The occupation of 14a′ in chloroethane from density matrices under an energy cap

Chloroethane, C₂H₅Cl, has the SMILES CCCl, whose order numbers its heavy atoms. The conformer taken has these (x, y, z) in Å and their images under x → −x: C1 (0, 0.47, 0.65), C2 (0, −0.55, −0.48), Cl3 (0, 0.28, −2.07), H on C1 (0, −0.05, 1.61), H on C1 (0.89, 1.11, 0.60), H on C2 (0.89, −1.18, −0.45). Ĥ is the Coulomb Hamiltonian of 8 electrons (26 more are frozen) in 8 orbitals: 3a″² 12a′² 4a″² 13a′² of Hartree–Fock (RHF) in cc-pVDZ, and the span of their 4 most occupied MP2 natural virtuals. Its rounded integrals define a finite-basis problem, not the continuum one. Energies are in mEh, with totals counted from E(RHF) = −538.159 Eh. The Fock levels are 3a″ −527 (48% on H), 12a′ −505 (42% on Cl3), 4a″ −428, 13a′ −428, 14a′ 403, 5a″ 828, 15a′ 985 and 6a″ 992. Percentages are uncertified weights of orbitals on atoms (all H together) and, below, of vectors in excitations i → a of the RHF determinant (only the largest are listed).

ψ is the lowest of 900 ¹A′ states (in Cs), and A is the occupation of 14a′, the number of electrons in that orbital. Operators are projected on these states. Enclose ⟨A⟩ in ψ by semidefinite programs over the 580 elements of the one- and two-electron density matrices, given the electron number N, the spin S and an upper bound U on the energy. Bounds are rounded outwards. Widths are taken from the printed bounds; other table entries, intermediate steps and diagnostics use unrounded values.

The one-electron matrix of A has the rounded eigenvalues 0 (×7), 1. Filling the unrounded ones from either end with 4 pairs gives A₋ = 0 ≤ A ≤ A₊ = 2. Every state has ⟨O†O⟩ ≥ 0 for O ~ aa (D), a†a† (Q) and a†a (G), and ⟨O†O + OO†⟩ ≥ 0 for aaa (T1) and a†aa (T2). For O ~ a†a that keep its spin and spatial symmetry, the eigenstate ψ also obeys 12 Brillouin equations ⟨[Ĥ, O]⟩ = 0 (B) and, being the lowest, stability, ⟨[O†, [Ĥ, O]]⟩ ≥ 0 (St). So ⟨A⟩ lies between the extremes of A over all density matrices that pass these tests and have ⟨Ĥ⟩ ≤ U; no gap is needed. With U = −44.97, from full CI, verified dual solutions give these intervals, whose widths are in units of 0.0142, the distance from RHF's 0 to the uncertified true 0.0142:
conditions | largest block | seconds | energy ≥ | ⟨A⟩ | width
D and occupations ≤ 2 | 20 | 0.39 | −1572 | [A₋, A₊] | 140
DQ | 20 | 0.58 | −199 | [A₋, 0.43] | 30
DQG | 32 | 1.6 | −51.3 | [0.002, 0.045] | 3.0
DQG + B | 32 | 1.6 | −51.3 | [0.002, 0.045] | 3.0
DQG + T1 + T2 | 256 | 91 | −45.028 | [0.0124, 0.0164] | 0.28
DQG + T1 + T2 + B | 256 | 120 | −45.028 | [0.0124, 0.0163] | 0.27

B removes under 3% of the DQG width. It cannot raise the energy bound, since the relaxed set is closed under orbital rotations. T1 and T2 take the distance from that bound to U from 6.33 to 0.058, for which a square-root law predicts a width of 0.043×√(0.058/6.33) ≈ 0.0041; it is 0.004. Keeping occupations between 0 and 2, DQG + B gives [0.001, 0.097] without D, [0.002, 0.055] without Q and [A₋, 0.42] without G.

On states of this N and S, with the squares O†O sorted by O's spin, the DQG certificates read, with rounded multipliers, A − 0.002 ⪰ 0.000548(U − Ĥ) + squares, whose mean in ψ includes 38% from triplet D, 27% from singlet G and 15% from triplet G; and 0.045 − A ⪰ 0.00304(U − Ĥ) + squares, whose mean in ψ includes 30% from singlet G, 20% from triplet G and 17% from singlet D. DQG's extreme one-electron density matrices (uncertified) differ most in:
element | of A | at the minimum | in ψ | at the maximum
14a′ | 1 | 0.003 | 0.014 | 0.044
12a′–14a′ | 0 | 0.003 | 0.013 | 0.036
12a′ | 0 | 1.995 | 1.989 | 1.971
4a″ | 0 | 1.985 | 1.981 | 1.972
The minimum has |⟨[Ĥ, O]⟩| = 9.5 for the rotation of 12a′ into 14a′, and a violated doublet T2 condition, led by a†(5a″) a(6a″) a(4a″). The maximum has |⟨[Ĥ, O]⟩| = 23 for the rotation of 12a′ into 14a′, and a violated doublet T2 condition, led by a†(13a′) a(12a′) a(14a′).

Looser caps give these intervals, beside the extremes over genuine states under the same cap:
cap U | all ¹A′ states (uncertified) | DQG | DQG + B | DQG + B + St
none | – | [A₋, A₊] | [A₋, A₊] | [A₋, A₊]
0 (RHF) | [0.00, 0.14] | [A₋, 0.16] | [A₋, 0.16] | [A₋, 0.16]
−44.4 (CISD) | [0.009, 0.021] | [0.002, 0.046] | [0.002, 0.046] | [0.002, 0.046]
−44.97 (full CI) | [0.0136, 0.0149] | [0.002, 0.045] | [0.002, 0.045] | [0.002, 0.045]